Entropy of a five-state model with exclusions on the square lattice

Each site of the infinite square lattice is in one of the states a, b, c, d, e. Nearest neighbours may not form the pairs ad, ae, bb, cc, dd, de or ee, in either order. All allowed configurations have weight 1. Bound κ = lim Z^(1/N), where Z sums these weights on a rectangle of N sites with free boundaries. The entropy per site is ln κ.

Bounds are rounded outwards (lower ones down, upper ones up), and the gaps between them come from the printed numbers.

Let λₙ and μₙ be the growth factors of Z per row on an open strip and on a cylinder, with rows of n sites. Building Z column by column instead uses a matrix S that is symmetric, because the weights are mirror symmetric. Rayleigh's principle for S, with half of a strip as trial vector, gives κ^(n−m) ≥ λₙ/λₘ for odd m < n, and tr Sⁿ gives κⁿ ≤ μₙ for even n (Calkin–Wilf).

Each growth factor is the top eigenvalue of a transfer matrix T. Rows equivalent under spatial symmetry, exchanging d with e or exchanging b with c form one class, as do those joined by a slash, which continue alike. Entry (i, j) sums the weights of all rows of class j that can follow one of class i. Rows that are forbidden, or that nothing can follow, are left out.

Strip of 1, on a, b, d: T = [1 2 0; 1 1 2; 0 2 0] has the characteristic factor x³ − 2x² − 5x + 4, so λ₁ ≈ 3.1774.
Strip of 2, on aa, ab, bc, bd: T = [1 4 2 0; 1 3 1 4; 1 2 1 4; 0 2 1 4] has the characteristic factor x⁴ − 9x³ + 7x² + 21x − 8, so λ₂ ≈ 7.7679. Closing it changes nothing, so μ₂ = λ₂.
Strip of 3, on aaa, aab, aba, abc, abd, bab, bac, bcb, bcd, bdb, bdc, dbd/dbe: T = [1 4 2 4 0 2 2 2 0 0 0 0; 1 3 2 3 4 1 1 1 4 0 0 0; 1 4 1 2 0 2 2 1 0 4 4 0; 1 3 1 2 2 1 1 1 2 2 2 0; 0 2 0 1 0 2 2 1 0 4 4 0; 1 2 2 2 8 1 0 1 4 0 0 8; 1 2 2 2 8 0 1 0 4 0 0 8; 1 2 1 2 4 1 0 1 4 2 0 4; 0 2 0 1 0 1 1 1 2 2 2 0; 0 0 2 2 8 0 0 1 4 0 0 8; 0 0 2 2 8 0 0 0 4 0 0 8; 0 0 0 0 0 2 2 1 0 4 4 0] maps (38, 39, 47, 37, 37, 53, 51, 41, 25, 44, 42, 31) to (726, 753, 908, 717, 708, 1022, 979, 791, 482, 853, 812, 593), so 726/38 ≤ λ₃ ≤ 853/44. Numerically, λ₃ ≈ 19.262.
Cylinder of 3, on aaa, aab, abc, bcd: T = [1 6 6 0; 1 5 4 4; 1 4 3 4; 0 2 2 4] maps (34, 32, 27, 16) to (388, 366, 307, 182), so 307/27 ≤ μ₃ ≤ 366/32. Numerically, μ₃ ≈ 11.403.
Cylinder of 4, on aaaa, aaab, aabc, abab, abac, abcb, abdb, abdc, bcbc, bcbd, bdbd/bdbe, bdcd/bdce: T = [1 8 8 4 4 8 0 0 2 0 0 0; 1 7 6 3 3 5 4 4 1 4 0 0; 1 6 5 2 2 4 4 4 1 4 0 0; 1 6 4 3 2 4 8 8 1 4 8 8; 1 6 4 2 3 2 8 8 0 4 8 8; 1 5 4 2 1 4 6 4 1 6 4 4; 0 2 2 2 2 3 8 8 1 4 8 8; 0 2 2 2 2 2 8 8 0 4 8 8; 1 4 4 2 0 4 8 0 1 8 8 0; 0 2 2 1 1 3 4 4 1 6 4 4; 0 0 0 2 2 2 8 8 1 4 8 8; 0 0 0 2 2 2 8 8 0 4 8 8] maps (21, 23, 20, 37, 35, 26, 32, 31, 24, 20, 29, 29) to (909, 1004, 863, 1596, 1518, 1121, 1380, 1330, 1043, 864, 1268, 1244), so 1244/29 ≤ μ₄ ≤ 1268/29. Numerically, μ₄ ≈ 43.194.

Each eigenvalue lies between a Rayleigh quotient and the largest ratio (Tv)ᵢ/vᵢ of a positive vector (Collatz–Wielandt), and what follows uses those enclosures unrounded, or the exact values. The table takes the best m, and gives the least gap so far in ln κ over the entropy, Δ ≈ 0.93 per site. The time at n = 5 includes finding μ₅.
n | m | κ ≥ | κ ≤ | gap/Δ | time
2 | 1 | 2.4447 | 2.7871 | 14% | <0.01 s
3 | 1 | 2.4621 | – | 13% | <0.01 s
4 | 3 | 2.4918 | 2.5637 | 3.1% | 0.02 s
5 | 3 | 2.4959 | – | 2.9% | 0.07 s
6 | 5 | 2.5063 | 2.5384 | 1.4% | 0.6 s
7 | 5 | 2.5088 | – | 1.3% | 0.6 s
8 | 7 | 2.5151 | 2.5326 | 0.75% | 16 s

Parity matters here: μ₃^(1/3) = 2.251 is below κ. The trial vector may also weight the states a, b, c, d, e along each side of the strip: (10, 8, 8, 11, 11) lifts √(λ₃/λ₁) from 2.4621 to 2.4665, and (6, 1, 1, 50, 10) lifts λ₄/λ₃ from 2.4918 to 2.5140.

Altogether 0.9223 ≤ ln κ ≤ 0.9293. With activities exp(∓0.2) for state a, μ₈ gives κ ≤ 2.4449 and κ ≤ 2.6589. By convexity, with κ ≥ 2.5151, its share ρ of the sites obeys 0.14 ≤ ρ ≤ 0.28.